The Neumann gap of a polyomino of 14 squares

· A B · · ·
· · C · · ·
· D E F G H
I J K L M ·
· · N · · ·

With ∂ψ/∂n = 0 on the boundary of these 14 unit squares, the continuum −∇² has λ₁ = 0. Bound λ₂. Where does the comparison with a graph lose?

Bounds are rounded outwards (lower ones down, upper ones up). Widths come from the printed bounds.

Let m be the mean of ψ on a square. Over adjacent pairs, Σ(m − m′)² ≤ ∫|∇ψ|², and the variance within the squares is at most ∫|∇ψ|²/π². Adding the variances between and within them gives 1/λ₂ ≤ 1/a + 1/π², where a is the gap of the squares' graph Laplacian.

Dropping JK, KL and LM leaves a tree. Join every pair of squares by its path. By Cauchy–Schwarz, 14/a is at most the largest total length of the paths through one link.

link | smaller side | sizes | each side's summed distances to it | total length
EF | FGHLM | 5, 9 | 6, 15 | 5×9 + 9×6 + 5×15 = 174
FG | GHM | 3, 11 | 2, 25 | 3×11 + 11×2 + 3×25 = 130
CE | ABC | 3, 11 | 3, 20 | 3×11 + 11×3 + 3×20 = 126
DE | DIJ | 3, 11 | 3, 20 | 3×11 + 11×3 + 3×20 = 126
BC | AB | 2, 12 | 1, 31 | 2×12 + 12×1 + 2×31 = 98
DJ | IJ | 2, 12 | 1, 31 | 2×12 + 12×1 + 2×31 = 98
EK | KN | 2, 12 | 1, 23 | 2×12 + 12×1 + 2×23 = 82
AB | A | 1, 13 | 0, 43 | 13 + 43 = 56
IJ | I | 1, 13 | 0, 43 | 13 + 43 = 56
GH | H | 1, 13 | 0, 37 | 13 + 37 = 50
GM | M | 1, 13 | 0, 37 | 13 + 37 = 50
KN | N | 1, 13 | 0, 35 | 13 + 35 = 48
FL | L | 1, 13 | 0, 29 | 13 + 29 = 42

So a ≥ 7/87 and λ₂ ≥ 0.0798. The full Laplacian has the diagonal (1, 2, 2, 2, 4, 3, 3, 1, 1, 3, 4, 3, 2, 1). With 0.196 taken off it, the pivots are 0.804, 0.560, 0.019, 1.80, −49.4, 2.82, 2.45, 0.396, 0.804, 1.01, 2.86, 2.01, 0.145, 0.064. Only E's is negative, so a > 0.196 and λ₂ ≥ 0.192. From above, try a bilinear ψ with these corner values:

  ·  20  20  18   ·   ·   ·
  ·  21  16  14   ·   ·   ·
  ·   0   4   2  −7 −11 −12
 −1   0  −1  −3  −7 −10 −12
 −1  −1  −3  −4  −7  −9   ·
  ·   ·  −4  −4   ·   ·   ·

Summed from A to N, ∫|∇ψ|² = (76 + 120 + 888 + 76 + 174 + 316 + 76 + 16 + 4 + 28 + 28 + 76 + 40 + 4)/6 = 961/3, ∫ψ² = (13372 + 10464 + 3360 + 52 + 96 + 658 + 2794 + 4564 + 22 + 70 + 286 + 1030 + 2470 + 508)/36 = 19873/18 and ∫ψ = 3/4. Without its mean, ψ gives λ₂ ≤ 0.291. On triangles of diameter h, Crouzeix–Raviart elements with Liu's correction, and conforming linear ones, give these lower and upper bounds:

h | edges | lower | upper | width/upper | time
1 | 96 | 0.220 | 0.291 | 24% | 8 ms
1/2 | 360 | 0.237 | 0.265 | 11% | 20 ms
1/4 | 1392 | 0.245 | 0.256 | 4.3% | 30 ms
1/8 | 5472 | 0.2482 | 0.2525 | 1.7% | 0.2 s (also bounding λ₃ to λ₆)

Test each step on an accurate normalized trial state, of energy 0.2503 (uncertified). Its Σ(m − m′)² is 0.198, which is 79% of that energy. Its means carry 98.1% of the norm, and their Rayleigh quotient on the graph is 0.202, against a ≈ 0.197. The largest jumps in m are 0.27 at CE, 0.24 at BC, 0.13 at EF and 0.12 at FG.